Positive operators on three qubits: is AB + BA ≥ 0?

X, Y, Z are Pauli matrices, and a string is a product of them. Show that A and B are nonnegative, and decide whether AB + BA ≥ 0, as it would be for numbers.
  (a) A = 6 + X₂ − 4Z₂X₃ − Z₁Z₃; B = 7 − 2Z₂ + Z₁Z₂ − 4Y₁Y₃
  (b) A = 6 + 2X₂ + 4Z₂X₃ − Z₁Z₃; B = 10 − 4Z₂ + 4Z₁Z₂ + 4Y₁Y₃
  (c) A = 4 + X₂ + 2Z₂X₃ + Z₁Z₃; B = 8 + 4Z₂ − 2Z₁Z₂ + 3Y₁Y₃

Bounds are rounded outwards (lower ones down, upper ones up).

(a) A sum Σ aP of mutually anticommuting strings squares to Σ a², so it is at least −√(Σ a²). Splitting the terms into such groups,
  −4Z₂X₃ − Z₁Z₃ ≥ −√(16 + 1) = −√17
  X₂ ≥ −1
and A ≥ 5 − √17 ≥ 0.87. Likewise
  Z₁Z₂ − 4Y₁Y₃ ≥ −√(1 + 16) = −√17
  −2Z₂ ≥ −2
and B ≥ 5 − √17 ≥ 0.87. If A and B commuted, that would settle it. But AB − BA = 4iY₂ − 2iZ₁Y₂ + 32iY₁Z₂Z₃.

Anticommuting pairs drop out of the symmetric product: AB + BA = 84 − 8Y₁X₂Y₃ + 14X₂ + 16X₃ − 8Z₁X₃ − 56Z₂X₃ + 4Z₁Z₂Z₃ − 2Z₂Z₃ − 8X₁X₃ − 14Z₁Z₃ − 24Z₂ + 12Z₁Z₂ − 48Y₁Y₃. The question is whether M = AB + BA = 84 + 2H is nonnegative, where H = −4Y₁X₂Y₃ + 7X₂ + 8X₃ − 4Z₁X₃ − 28Z₂X₃ + 2Z₁Z₂Z₃ − Z₂Z₃ − 4X₁X₃ − 7Z₁Z₃ − 12Z₂ + 6Z₁Z₂ − 24Y₁Y₃.

Take the state (unnormalized, with Z = 1 on ↑):
  6|↑↑↑⟩ + 7|↑↑↓⟩ − |↑↓↑⟩ + 6|↓↑↑⟩ − |↓↑↓⟩ on sites 1, 2 and 3, with ⟨X₂⟩ = −4/41, ⟨Z₂⟩ = 121/123, ⟨X₃⟩ = ⟨X₁X₃⟩ = ⟨Z₂X₃⟩ = 24/41, ⟨Y₁Y₃⟩ = ⟨Z₁X₃⟩ = 32/41, ⟨Z₁Z₂⟩ = 47/123, ⟨Z₁Z₃⟩ = −47/123, ⟨Z₂Z₃⟩ = 7/41, ⟨Y₁X₂Y₃⟩ = −2/123, ⟨Z₁Z₂Z₃⟩ = −49/123
This gives ⟨H⟩ = −4·(−2/123) + 7·(−4/41) + 8·(24/41) − 4·(32/41) − 28·(24/41) + 2·(−49/123) − 7/41 − 4·(24/41) − 7·(−47/123) − 12·(121/123) + 6·(47/123) − 24·(32/41) = −5452/123 ≤ −44.3252. Then ⟨M⟩ = 84 + 2·(−5452/123) = −572/123 ≤ −4.6504, so the inequality is false. M's least eigenvalue (uncertified) is about −4.765.

(b) Grouping the terms,
  2X₂ + 4Z₂X₃ ≥ −√(4 + 16) = −2√5
  −Z₁Z₃ ≥ −1
and A ≥ 5 − 2√5 ≥ 0.52. Likewise
  4Z₁Z₂ + 4Y₁Y₃ ≥ −√(16 + 16) = −4√2
  −4Z₂ ≥ −4
and B ≥ 6 − 4√2 ≥ 0.34. But AB − BA = 16iY₂ − 16iZ₁Y₂ + 32iY₁Z₂Z₃.

Now AB + BA = 120 + 16Y₁X₂Y₃ + 40X₂ − 32X₃ + 32Z₁X₃ + 80Z₂X₃ + 8Z₁Z₂Z₃ − 8Z₂Z₃ + 8X₁X₃ − 20Z₁Z₃ − 48Z₂ + 48Z₁Z₂ + 48Y₁Y₃. The question is whether M = AB + BA = 120 + 4H is nonnegative, where H = 4Y₁X₂Y₃ + 10X₂ − 8X₃ + 8Z₁X₃ + 20Z₂X₃ + 2Z₁Z₂Z₃ − 2Z₂Z₃ + 2X₁X₃ − 5Z₁Z₃ − 12Z₂ + 12Z₁Z₂ + 12Y₁Y₃.

Take the state:
  7|↑↑↑⟩ − 6|↑↑↓⟩ − 2|↑↓↑⟩ + |↑↓↓⟩ + 7|↓↑↑⟩ + 7|↓↑↓⟩ − 3|↓↓↑⟩ − 3|↓↓↓⟩ on sites 1, 2 and 3, with ⟨X₂⟩ = −62/103, ⟨Z₂⟩ = 80/103, ⟨X₃⟩ = 14/103, ⟨X₁X₃⟩ = 10/103, ⟨Y₁Y₃⟩ = −100/103, ⟨Z₁Z₂⟩ = ⟨Z₂X₃⟩ = 0, ⟨Z₁X₃⟩ = −102/103, ⟨Z₁Z₃⟩ = 8/103, ⟨Z₂Z₃⟩ = ⟨Z₁Z₂Z₃⟩ = 5/103, ⟨Y₁X₂Y₃⟩ = 60/103
This gives ⟨H⟩ = 4·(60/103) + 10·(−62/103) − 8·(14/103) + 8·(−102/103) + 2·(5/103) − 2·(5/103) + 2·(10/103) − 5·(8/103) − 12·(80/103) + 12·(−100/103) = −3488/103 ≤ −33.8640. Then ⟨M⟩ = 120 + 4·(−3488/103) = −1592/103 ≤ −15.4563, so the inequality is false. M's least eigenvalue is about −15.877.

(c) Grouping the terms,
  2Z₂X₃ + Z₁Z₃ ≥ −√(4 + 1) = −√5
  X₂ ≥ −1
and A ≥ 3 − √5 ≥ 0.76. Likewise
  −2Z₁Z₂ + 3Y₁Y₃ ≥ −√(4 + 9) = −√13
  4Z₂ ≥ −4
and B ≥ 4 − √13 ≥ 0.39. But AB − BA = −8iY₂ + 4iZ₁Y₂ + 12iY₁Z₂Z₃.

Now AB + BA = 64 + 6Y₁X₂Y₃ + 16X₂ + 16X₃ − 8Z₁X₃ + 32Z₂X₃ + 8Z₁Z₂Z₃ − 4Z₂Z₃ − 6X₁X₃ + 16Z₁Z₃ + 32Z₂ − 16Z₁Z₂ + 24Y₁Y₃. The question is whether M = AB + BA = 64 + 2H is nonnegative, where H = 3Y₁X₂Y₃ + 8X₂ + 8X₃ − 4Z₁X₃ + 16Z₂X₃ + 4Z₁Z₂Z₃ − 2Z₂Z₃ − 3X₁X₃ + 8Z₁Z₃ + 16Z₂ − 8Z₁Z₂ + 12Y₁Y₃.

Take the state:
  |↑↑↓⟩ − 3|↑↓↑⟩ − 6|↑↓↓⟩ − 2|↓↑↑⟩ + |↓↑↓⟩ + 7|↓↓↑⟩ − 2|↓↓↓⟩ on sites 1, 2 and 3, with ⟨X₂⟩ = −11/26, ⟨Z₂⟩ = −23/26, ⟨X₃⟩ = ⟨Z₁Z₂⟩ = 1/26, ⟨X₁X₃⟩ = ⟨Z₁Z₃⟩ = −19/26, ⟨Y₁Y₃⟩ = −25/26, ⟨Z₁X₃⟩ = ⟨Z₁Z₂Z₃⟩ = 17/26, ⟨Z₂X₃⟩ = −3/26, ⟨Z₂Z₃⟩ = −2/13, ⟨Y₁X₂Y₃⟩ = 11/26
This gives ⟨H⟩ = 3·(11/26) + 8·(−11/26) + 8·(1/26) − 4·(17/26) + 16·(−3/26) + 4·(17/26) − 2·(−2/13) − 3·(−19/26) + 8·(−19/26) + 16·(−23/26) − 8·(1/26) + 12·(−25/26) = −33. Then ⟨M⟩ = 64 + 2·(−33) = −2, so the inequality is false. M's least eigenvalue is about −2.345.